Model of an ion on its first red and second blue sidebands with a Stark term: lowest level of a sector

A doublet (σz = ±1, σ₊ = σ₋† = |↑⟩⟨↓|) couples to an untruncated oscillator a. In units of a's quantum,
H = a†a + 2.5σz + 0.5σz a†a + 0.6(aσ₊ + a†σ₋) + 0.6(a†²σ₊ + a²σ₋).
Enclose the lowest energy E among the states that H connects to |0,↓⟩ (no quanta).

Bounds are rounded outwards (lower ones down, upper ones up). Gaps, misses and percentage errors come from the printed numbers.

aσ₊ annihilates |0,↓⟩, and a†²σ₊ and a†σ₋ alternately generate |0,↓⟩, |2,↑⟩, |3,↓⟩, |5,↑⟩, |6,↓⟩, …. In this chain d(n) = ⟨n|H|n⟩ and β(n) = ⟨n−1|H|n⟩², counting sites from 0.
|3j,↓⟩: d(2j) = 3j − 2.5 − 0.5(3j) = 1.5j − 2.5, β(2j) = 0.36(3j).
|3j+2,↑⟩: d(2j+1) = (3j+2) + 2.5 + 0.5(3j+2) = 4.5j + 5.5, β(2j+1) = 0.36(3j+2)(3j+1).
Thus d = −2.5, 5.5, −1, 10, 0.5, 14.5, 2, 19, … and β = 0, 0.72, 1.08, 7.2, 2.16, 20.16, 3.24, 39.6, ….

For any weight q > 0, a link can lower the energy by at most qψ(n)² + (β/q)ψ(n−1)², by a completed square. So H ≥ diag R, with R(n) = d(n) − q(n) − β(n+1)/q(n+1) and q(0) = 0. The weights q(2j) = 0.1(3j) and q(2j+1) = 1.5(3j+2) give
R(2j) = 1.5j − 2.5 − 0.1(3j) − 0.24(3j+1) = 0.48j − 2.74,
R(2j+1) = 4.5j + 5.5 − 1.5(3j+2) − 3.6 = −1.1.
So R = −2.74, −1.1, −2.26, −1.1, −1.78, … and E ≥ R(0) = −2.74.

Now keep sites 0 to 5 exact. For the tail, q(2j) = 0.16(3j) and q(2j+1) = 1.25(3j+2) give
R(2j) = 1.5j − 2.5 − 0.16(3j) − 0.288(3j+1) = 0.156j − 2.788,
R(2j+1) = 4.5j + 5.5 − 1.25(3j+2) − 2.25 = 0.75j + 0.75.
Beyond site 5, R(n) ≥ R(6) = −2.32 ≥ x = −2.6032, so there the pivots of H − x, eliminated inwards by p(n) = d(n) − x − β(n+1)/p(n+1), are at least q(n). From q(6) = 1.44, rounding down:
p(5): 17.1032 − 3.24/1.44 → 14.8532
p(4): 3.1032 − 20.16/14.8532 → 1.7459
p(3): 12.6032 − 2.16/1.7459 → 11.366
p(2): 1.6032 − 7.2/11.366 → 0.9697
p(1): 8.1032 − 1.08/0.9697 → 6.9894
p(0): 0.1032 − 0.72/6.9894 → 0.0001
All are positive, so E ≥ −2.6032. The state ψ = (200, −24, 26, −6, 5, −1) has Σψ² = 41314 and Σdψ² = −100000 + 3168 − 676 + 360 + 12.5 + 14.5 = −97121, and the links subtract 2(4800√0.72 + 624√1.08 + 156√7.2 + 30√2.16 + 5√20.16) ≥ 10413, so ⟨H⟩ ≤ (−97121 − 10413)/41314 ≤ −2.6028.

The coupling lowers the level by S = d(0) − E ≈ 0.103. Each row is a separate certificate, whose pivots keep more digits than the worked ones.
last site kept | lower (pivots) | upper (chain cut there) | gap/S | time
1 | −2.632 (tail) | −2.589 | 0.42 | 4 ms
2 | −2.624 | −2.597 | 0.26 | 3 ms
4 | −2.6038 | −2.6025 | 0.013 | 4 ms
6 | −2.602997 | −2.602941 | 5.4e-4 | 4 ms
8 | −2.6029653 | −2.6029630 | 2.2e-5 | 4 ms
10 | −2.602964089 | −2.602964004 | 8.3e-7 | 5 ms
(tail): set by the least R further out.

The bound −2.74 misses by 133% of S, of which 24% is ⟨R⟩ − R(0) and 76% the dropped squares. Uncertified, ⟨a†a⟩ ≈ 0.0858 and ⟨σz⟩ ≈ −0.970.

Second-order perturbation theory about site 0 gives −2.5 − 0.72/8 ≈ −2.5900, which is too high by 13% of S. Fourth order adds (0.72/8²)(0.72/8 − 1.08/1.5) ≈ −0.0071, and the sum, −2.5971, is too high by 5.7% of S.